Lowest level of a polyomino of 14 squares with repulsive and attractive walls

· · · A · ·
· · · B · ·
C D E F G ·
H I J K L M
· N · · · ·

In the union of these 14 unit squares, a particle has the energy ∫|∇ψ|² + ∮αψ², so that ∂ψ/∂n + αψ = 0 on the boundary. Here α = −1 along the bottom of N and the right of AB; and α = 0.5 on every other wall. Bound the lowest eigenvalue λ, in the continuum, and decide its sign. Where is the coarse lower bound's slack?

Bounds are rounded outwards (lower ones down, upper ones up). Gaps come from the printed numbers.

A constant ψ gives λ ≤ (0.5×19 − 1×3)/14 = 13/28. Along a straight run of squares, the energy per unit probability is at least the lowest level of an interval with the same length and end coefficients.

direction | runs | length | α at the ends | level ≥
along x | A, B | 1 | −1, 0.5 | −1.184
along x | CDEFG | 5 | 0.5, 0.5 | 0.138
along x | HIJKLM | 6 | 0.5, 0.5 | 0.108
along x | N | 1 | 0.5, 0.5 | 0.921
along y | ABFK | 4 | 0.5, 0.5 | 0.185
along y | CH, EJ, GL | 2 | 0.5, 0.5 | 0.426
along y | DIN | 3 | −1, 0.5 | −1.004
along y | M | 1 | 0.5, 0.5 | 0.921

No square's two runs are cheaper than A's, so slicing gives λ ≥ −0.999.

From above, try a piecewise bilinear ψ with these corner values:

 ·  ·  ·  8 17  ·  ·
 ·  ·  ·  8 19  ·  ·
 0  0  1  4  6  1  ·
 0  0  1  2  2  1  0
 0  1  1  1  1  1  1
 ·  1  1  ·  ·  ·  ·

Summed over A to N, ∫|∇ψ|² = (610 + 768 + 0 + 6 + 34 + 64 + 94 + 4 + 4 + 4 + 6 + 4 + 4 + 0)/6 = 267 and ∫ψ² = (6388 + 3444 + 0 + 12 + 160 + 472 + 268 + 4 + 22 + 58 + 84 + 58 + 22 + 36)/36 = 919/3. The integral of ψ² is 1487/3 where α = −1 and 294 where α = 0.5. So λ ≤ −245/919 ≤ −0.2665.

Hersch's method gives each shared edge its own number p, and adds p∫ψ² over that edge to the energy on one side and −p∫ψ² on the other, which changes nothing in total. Each square then separates into intervals with these Robin coefficients at their ends (α at walls), and λ is at least the lowest square's level. The table gives each interval's two coefficients and its ground state, with rounded constants and coordinates measured within the square, and adds up the exact levels, each rounded down.

square | x ends: ground state | y ends: ground state | level ≥
A | (0.5, −1): cosh(1.09x + 0.50) | (0.22, 0.5): cos(0.814y − 0.26) | −1.184 + 0.663 = −0.521
B | (0.5, −1): cosh(1.09x + 0.50) | (1.56, −0.22): sin(0.824y + 0.49) | −1.184 + 0.678 = −0.506
C | (0.5, −0.84): cosh(0.923x + 0.61) | (−0.08, 0.5): cos(0.577y + 0.14) | −0.852 + 0.332 = −0.520
D | (0.84, −1): cosh(1.03x + 1.2) | (0.11, 0.5): cos(0.741y − 0.15) | −1.053 + 0.549 = −0.504
E | (1, −1.28): cosh(1.31x + 1.0) | (0.87, 0.5): cos(1.10y − 0.67) | −1.704 + 1.204 = −0.500
F | (1.28, 1.25): cos(1.44x − 0.73) | (0.8, −1.56): cosh(1.60y + 0.55) | 2.076 − 2.570 = −0.494
G | (−1.25, 0.5): cosh(1.33(1−x) + 0.39) | (0.98, 0.5): cos(1.13y − 0.71) | −1.774 + 1.278 = −0.496
H | (0.5, −0.93): cosh(1.02x + 0.54) | (0.5, 0.08): cos(0.719y − 0.61) | −1.034 + 0.516 = −0.518
I | (0.93, −0.7): sinh(0.626x + 0.82) | (−0.01, −0.11): cosh(0.352y − 0.028) | −0.392 − 0.124 = −0.516
J | (0.7, −0.13): cos(0.633x − 0.84) | (0.5, −0.87): cosh(0.955y + 0.58) | 0.400 − 0.912 = −0.512
K | (0.13, 0.13): cos(0.504x − 0.25) | (0.5, −0.8): cosh(0.880y + 0.65) | 0.254 − 0.774 = −0.520
L | (−0.13, 1.11): cos(0.789x + 0.16) | (0.5, −0.98): cosh(1.07y + 0.51) | 0.623 − 1.140 = −0.517
M | (−1.11, 0.5): cosh(1.20(1−x) + 0.45) | (0.5, 0.5): cos(0.960y − 0.48) | −1.432 + 0.921 = −0.511
N | (0.5, 0.5): cos(0.960x − 0.48) | (−1, 0.01): cosh(1.20(1−y) + 0.0084) | 0.921 − 1.434 = −0.513

Hence λ ≥ −0.521, set by A. Subdividing tightens this. Each row below uses the optimal p on its grid for the lower bound, and Rayleigh–Ritz with piecewise biquadratic functions for the upper one. The best trial state's kinetic energy is 1.07. Graded parts grow as 1:3:5:… from both ends.

parts per side | numbers p | functions | lower | upper | gap/kinetic energy | time
1 | 17 | 79 | −0.513 | −0.457 | 5.2% | 8 ms
2 equal | 90 | 269 | −0.497 | −0.467 | 2.8% | 20 ms
4 graded | 404 | 985 | −0.4808 | −0.4730 | 0.73% | 40 ms
8 graded | 1704 | 3761 | −0.4761 | −0.4740 | 0.20% | 0.1 s
16 graded | 6992 | 14689 | −0.47473 | −0.47419 | 0.050% | 0.7 s

The attraction pulls λ below zero, which the bilinear trial state is the first to prove.

With undivided squares, the best p makes all 14 levels equal, and their Lagrange multipliers act as probabilities. On the best trial state the 14 inequalities have a total slack of −0.47419 − (−0.513) ≈ 0.039. The shares, uncertified, are:

square | multiplier | trial probability | slack
A | 56.3% | 58.4% | 0.7%
B | 35.9% | 34.6% | 36.4%
F | 4.1% | 3.7% | 25.2%
G | 1.1% | 1.3% | 28.4%
E | 1.0% | 0.7% | 7.5%
J | 0.3% | 0.2% | 0.6%
the other eight together | 1.3% | 1.1% | 1.2%